An electron in a layer with an electric field and Robin walls: Temple and Lehmann bounds

In effective atomic units, H = −½ d²/dz² + 0.1z acts in the 1D continuum region 0 < z < 6, with ∂ψ/∂z = ½ψ at z = 0 and ∂ψ/∂z = −0.25ψ at z = 6. The electric force is 0.1, towards the left wall. Enclose E, the second level.

Bounds, including intermediate ones, are rounded outwards (lower ones down, upper ones up). Gaps and percentages come from the printed numbers.

If E < ρ ≤ E₃, the third level, then (H − E)(H − ρ) ≥ 0. That gives Temple's E ≥ ⟨H⟩ − variance/(ρ − ⟨H⟩) whenever ⟨H⟩ < ρ. Since 0.1z ≥ 0, and the third level without it is at least 0.6625, E₃ ≥ 0.6625. For a higher floor, a polynomial with two nodes whose local energy Hψ/ψ is proved to exceed 0.978 shows that E₃ does too. Rounding down, take ρ = 0.97.

Put z = 6x and write ψ = f(x). On 0 < x < 1,
  Hf = [−5f″ + 216x f]/360.
The measure is dx, and f needs f′(0) = 3f(0) and f′(1) = −(3/2)f(1). The first three basis functions are
  f₁ = 7 + 21x − 18x²,  Hf₁ = 1/2 + (21/5)x + (63/5)x² − (54/5)x³
  f₂ = 9x² − 7x³,  Hf₂ = −1/4 + (7/12)x + (27/5)x³ − (21/5)x⁴
  f₃ = 11x³ − 9x⁴,  Hf₃ = −(11/12)x + (3/2)x² + (33/5)x⁴ − (27/5)x⁵
i, j | ⟨fᵢ, fⱼ⟩ | ⟨fᵢ, Hfⱼ⟩ | ⟨Hfᵢ, Hfⱼ⟩
1, 1 | 674/5 | 1232/25 | 73853/3500
1, 2 | 76/5 | 271/40 | 3049/875
2, 2 | 11/5 | 139/120 | 10193/15120
1, 3 | 1609/140 | 7691/1400 | 151/50
2, 3 | 101/56 | 1691/1680 | 33557/54000
3, 3 | 43/28 | 1921/2100 | 1261313/2079000

The 2×2 secular equation 1572480ε² − 1406384ε + 268369 = 0 has roots 0.27599 and 0.61839 (rounded up), so E ≤ 0.61839. Lehmann's vector, which maximizes the Temple bound, is near
  f = f₁ − 13f₂ = 7 + 21x − 135x² + 91x³,
  Hf = 15/4 − (203/60)x + (63/5)x² − 81x³ + (273/5)x⁴,
with ⟨H⟩ = 41333/66840 ≈ 0.6184 and variance 0.01645. Subtracting 0.01645/0.3516 ≈ 0.0468 gives E ≥ 0.5716.
The 3×3 secular equation ε³ − 1.86734ε² + 1.02320ε − 0.160000 ≈ 0 has roots 0.27079, 0.58295 and 1.0137 (rounded up), so E ≤ 0.58295. Lehmann's vector is near
  f = f₁ − 19f₂ + 9f₃ = 7 + 21x − 189x² + 232x³ − 81x⁴,
  Hf = 21/4 − (227/15)x + (261/10)x² − (567/5)x³ + (696/5)x⁴ − (243/5)x⁵,
with ⟨H⟩ = 81331/138270 ≈ 0.58820 and variance 0.003730. Subtracting 0.003730/0.3818 ≈ 0.00977 gives E ≥ 0.57843.

More polynomials close the gap, which is given relative to Δ = E₃ − E ≈ 0.396:
functions | Ritz upper | Temple with Ritz's vector | Lehmann lower | gap/Δ | seconds
2 | 0.619 | 0.571 | 0.572 | 0.12 | 0.003
3 | 0.5830 | 0.5762 | 0.5784 | 0.012 | 0.005
4 | 0.5829 | 0.5765 | 0.5813 | 0.0040 | 0.004
5 | 0.58201 | 0.58154 | 0.58184 | 4.3e-4 | 0.006
7 | 0.5819594 | 0.5819502 | 0.5819528 | 1.7e-5 | 0.009
9 | 0.581958978 | 0.581958962 | 0.581958967 | 2.8e-8 | 0.01

The lower bound that each floor gives, with three functions:
floor | ρ | Lehmann
potential's minimum | 0.6625 | 0.55392
local energy | 0.978 | 0.57869
At ρ = 0.97, raising the lower bound from 0.5784 to 0.581958967 closes 77% of the 3-function gap.

Local-energy bounds on the same level with ∂ψ/∂z = −σψ at z = 6:
σ | lower | upper
0 | 0.55257 | 0.55258
0.2 | 0.57719 | 0.57720
2 | 0.63857 | 0.63858
∞ (ψ = 0) | 0.66572 | 0.66573